A Delsarte–Yudin test of the half-cube in 8 dimensions as a ground state of 1/r⁴ on S⁷

N = 128 classical particles lie on the unit sphere in ℝ⁸, and r is the chord between two. The energy E sums 1/r⁴ over all 8128 pairs, and E₀ is its minimum. The candidate is the binary words of length 8 with an even number of ones, with each symbol replaced by ±1 and the whole vector normalized.

Bounds are rounded outwards (lower ones down, upper ones up). Unlike other decimals, differences from a bound (also as percentages) use its printed value.

Words that differ in w places have the inner product 1 − (1/4)w. The partners number C(8, w): 28 at w = 2, 70 at w = 4, 28 at w = 6, 1 at w = 8.

With t = x·y = 1 − r²/2, a pair has f(t) = 1/(2 − 2t)². The zonal polynomials of S⁷ are P₁ = t, P₂ = (8t² − 1)/7, P₃ = (10t³ − 3t)/7, P₄ = (40t⁴ − 20t² + 1)/21, P₅ = (56t⁵ − 40t³ + 5t)/21, P₆ = (896t⁶ − 840t⁴ + 180t² − 5)/231, … Decimals are calculated from unrounded values, and then rounded.
t | partners n | f | P₂ | P₃ | P₄ | P₅
−1 | 1 | 1/16 | 1 | −1 | 1 | −1
−1/2 | 28 | 1/9 | 1/7 | 1/28 | −1/14 | 1/28
0 | 70 | 1/4 | −1/7 | 0 | 1/21 | 0
1/2 | 28 | 1 | 1/7 | −1/28 | −1/14 | −1/28
So E/N = ½ Σ n f = 7009/288. The candidate's structure factors S_k = 1 + Σ n P_k are S₁ = 0, S₂ = 0, S₃ = 0, S₄ = 4/3, S₅ = 0, S₆ = 28/33, so it's a 3-design. Any configuration's S_k are sums of squares, and for h = Σ c_k P_k,
2E/N = 128c₀ − h(1) + Σ n (f − h) + Σ_(k≥1) c_k S_k.
A bound needs h ≤ f and c₁, c₂, … ≥ 0.

Interpolating f at its own −1, −1/2, −1/2, 0, 0, 1/2, 1/2 gives Newton coefficients 1/16, 7/72, 11/108, 17/108, 23/108, 35/54, 47/27, and h = 1481/3456 + (61/54) P₁ + (6247/3456) P₂ + (58/27) P₃ + (721/384) P₄ + (11/9) P₅ + (517/1152) P₆. It proves E₀/N ≥ 22.89, and misses the candidate by (c₄S₄ + c₆S₆)/2 ≈ 1.4.

In an ideal 5-design, the 127 partners would have Σt = −1, Σt² = 15, Σt³ = −1, Σt⁴ = 19/5, Σt⁵ = −1. Gauss quadrature puts them at the roots of 30t³ + 10t² − 7t − 1, that is at −0.6222, −0.1284, 0.4173, with weights 16.53, 67.46, 43.01. Let h touch f nearby. The divided differences of f at −3/5, −3/5, −1/5, −1/5, 2/5, 2/5 are
order 0: 25/256, 25/256, 25/144, 25/144, 25/36, 25/36
order 1: 125/1024, 875/4608, 125/432, 125/144, 125/54
order 2: 3125/18432, 6875/27648, 625/648, 3125/1296
order 3: 21875/110592, 59375/82944, 3125/1296
order 4: 171875/331776, 15625/9216
order 5: 390625/331776
Newton's products expand as
t + 3/5 = 3/5 + P₁
(t + 3/5)² = 97/200 + (6/5) P₁ + (7/8) P₂
(t + 3/5)²(t + 1/5) = 247/1000 + (9/10) P₁ + (49/40) P₂ + (7/10) P₃
(t + 3/5)²(t + 1/5)² = 1619/10000 + (84/125) P₁ + (483/400) P₂ + (28/25) P₃ + (21/40) P₄
(t + 3/5)²(t + 1/5)²(t − 2/5) = 481/25000 + (673/5000) P₁ + (77/200) P₂ + (167/250) P₃ + (63/100) P₄ + (3/8) P₅
So h = 0.40851 + 1.0101 P₁ + 1.4695 P₂ + (499375/331776) P₃ + (896875/884736) P₄ + (390625/884736) P₅. The slack f − h = (15625/331776)(t + 3/5)²(t + 1/5)²(t − 2/5)²(29 − 25t)/(1 − t)² is nonnegative on [−1, 1). Hence E₀/N ≥ (128c₀ − h(1))/2 ≈ (128 × 0.40851 − 13475/2304)/2, and
23.22 ≤ E₀/N ≤ 24.34.

These bounds differ by 1.12, which is 15% of the 7.41 saved over random positions. Of the slack, 5.7% comes from t = −1, 0.8% from t = −1/2, 9.9% from t = 0, 23.1% from t = 1/2 and 60.5% from S₄. The candidate is not a ground state: numerical descent reaches a verified E/N ≤ 23.47, which is below the candidate's E/N by 0.867, or 77% of the gap. So 23.22 ≤ E₀/N ≤ 23.47.

Lower degrees give 15.6 (degree 1, contacts at −0.008), 18.3 (degree 2, contacts at −1, 0.111), 21.9 (degree 3, contacts at −0.374, 0.315) and 22.7 (degree 4, contacts at −1, −0.27, 0.37).